Six neutrons in the 0h11/2 shell with a Gaussian force: bounds on the lowest I = 3 level

Six neutrons occupy one j = 11/2 orbit, a finite basis of 12 states, as in the simplest model of ¹²⁶Sn on a ¹²⁰Sn core. In MeV,
H = −2 n₀ − 1.35 n₂ − 0.81 n₄ − 0.58 n₆ − 0.51 n₈ − 0.54 n₁₀,
where n_J counts the pairs of angular momentum J = 0, 2, …, 10. The pair energies come, scaled and rounded, from an attraction ∝ exp(−r²/μ²) that is the same in all partial waves, with μ = 1 in units of the oscillator length. Bound E, the lowest of the three levels with total spin I = 3.

Bounds are rounded outwards (lower ones down, upper ones up), and the certificate's collected terms down. Gaps and percentages come from the printed numbers.

⟨H⟩ depends only on the mean n_J ≥ 0, so minimizing it under any conditions that every state obeys bounds E from below. There are 6·5/2 = 15 pairs, so E ≥ 15·(−2) = −30. Written as a sum over pairs, I² fixes X = 6 n₂ + 20 n₄ + 42 n₆ + 72 n₈ + 110 n₁₀ at I(I + 1) + 6·4·j(j + 1) = 12 + 858 = 870. These sum rules give −18.46, at n₀ = 78/11 and n₁₀ = 87/11.

The square of the rank-k multipole operator (k = 2, …, 11) can't be negative. Recoupled into pairs, it is G_k = 6 + 2 Σ R_k(J) n_J ≥ 0, with R_k(J) = −12{11/2 11/2 J; 11/2 11/2 k} (a 6j symbol). With v particles unpaired (the seniority), the quasi-spin Casimir gives n₀ = (6 − v)(8 − v)/24. The levels divide into 1 with v = 4 and 2 with v = 6, so n₀ ≤ 1/3.

Of these 11 inequalities the minimum violates six. Each step imposes the violated one that raises the bound most. Only the closest runners-up are named, and bounds come from the unrounded minima.
1. G₁₁ = 6 − (58786 n₀ + 35530 n₂ + 10659 n₄ + 1463 n₆ + 77 n₈ + n₁₀)/29393 is −8.18 there. Imposing G₁₁ ≥ 0 gives E ≥ −12.52, at n₀ ≈ 1.84, n₄ ≈ 6.42 and n₁₀ ≈ 6.74. In its place, G₃ (which was −15) would give −13.24, n₀ ≤ 1/3 would give −14.38 and G₅ (which was −13) would give −14.51.
2. Imposing n₀ ≤ 1/3 gives E ≥ −12.30, at n₀ = 1/3, n₂ ≈ 2.96, n₄ ≈ 4.84 and n₁₀ ≈ 6.87. In its place, G₇ (which was −2.0) would give −12.52, G₃ (which was −1.2) would give −12.52 and G₄ (which was −2.3) would give −12.52.
3. G₃ = 6 − (6006 n₀ + 3198 n₂ − 1058 n₄ − 2730 n₆ + 294 n₈ + 2574 n₁₀)/3003 is −2.00 there. Imposing G₃ ≥ 0 gives E ≥ −12.14, at n₀ = 1/3, n₂ ≈ 4.15, n₆ ≈ 4.59 and n₁₀ ≈ 5.93. In its place, G₄ (which was −2.5) would give −12.25.
4. G₅ = 6 − (14586 n₀ − 102 n₂ − 5695 n₄ + 4953 n₆ − 2445 n₈ + 4851 n₁₀)/7293 is −1.67 there. Imposing G₅ ≥ 0 gives E ≥ −12.03, at n₀ = 1/3, n₂ ≈ 3.61, n₄ ≈ 1.40, n₆ ≈ 3.56 and n₁₀ ≈ 6.10. In its place, G₈ (which was −0.28) would give −12.12.
Now all 11 hold, and G₁₁ is no longer tight. For a certificate, subtract the conditions with rounded multipliers, collect terms, and give all 15 pairs the lowest coefficient:
H ≥ H − 0.226 (1/3 − n₀) − 0.272 G₃ − 0.0615 G₅ − 0.00765 (X − 870)
≥ 4.5791 − 1.1070 n₀ − 1.1071 n₂ − 1.1069 n₄ − 1.1069 n₆ − 1.0548 n₈ − 1.1075 n₁₀
≥ 4.5791 − 15·1.1075 ≥ −12.04. The unrounded certificate, which isn't printed, proves the stronger −12.03.
Leaving out one group at a time, the linear program falls to −14.16 without the odd-rank G_k and to −12.39 without seniority, and can spare the even-rank G_k.

Trial states in this sector bound E from above. The one of seniority 4, with n_J ≈ 0.33, 1.49, 2.08, 3.34, 4.59, 3.17, gives E ≤ −10.35. The best I = 3 vector in 51 determinants (20 ms), with n_J ≈ 0, 2.04, 2.39, 3.40, 3.21, 3.97, gives E ≤ −10.43. (A state of greatest G₂ does as well, to two decimals.) The best vector's excess of 1.61 MeV over −12.04 comes from the certificate's terms (multiplier times value in the unrounded state), led by 0.272·4.05 for G₃ (68%), 0.0615·4.02 for G₅ (15%), 0.0527·3.21 for n₈ (11%) and 0.226·0.333 for (1/3 − n₀) (5%). The other 1% is rounding and smaller terms.

For O of the form a†a†a† (T1) or a†a†a (T2), the three-body terms of O†O + OO† ≥ 0 cancel, which leaves 28 matrix conditions on the n_J, of size ≤ 6. Step 4 violates 17, above all T2 at rank 5/2. That one implies −72 n₀ + 10 n₂ + 72 n₄ + 15 n₆ + 141 n₈ − 95 n₁₀ ≥ 0, where step 4 has −413, and this cut alone gives −11.82. With all 28, a minimum (uncertified) has n_J ≈ 0.33, 2.84, 1.96, 2.73, 2.27, 4.87.
conditions | E ≥ | gap | time
sum rules | −18.46 | 539% | <1 ms
linear program | −12.03 | 107% | <1 ms
+ T1 | −11.75 | 89% | 10 ms
+ T2 | −11.46 | 69% | 30 ms
Gaps to the upper bound are shares of the 1.49 MeV spread of the pair energies. So −11.46 ≤ E ≤ −10.43 MeV, with the lower bound from the T2 row, whose own certificate isn't printed.

Nearby spins have these numbers of levels, two lower bounds and upper bound.
I | levels | linear program | + T1, T2 | E ≤
0 | 3 | −12.50 | −12.33 | −12.32
2 | 4 | −12.23 | −11.82 | −11.69
3 | 3 | −12.03 | −11.46 | −10.43
4 | 6 | −12.12 | −11.73 | −11.25
5 | 3 | −11.90 | −11.35 | −10.58
6 | 7 | −11.95 | −11.57 | −10.97
7 | 4 | −11.70 | −11.18 | −10.54
8 | 6 | −11.71 | −11.34 | −10.86
The ground state lies at or below −12.32. Run on all 17 possible spins, listed or not, the linear program proves that it has I = 0, the least bound among the rest being −12.23 at I = 2.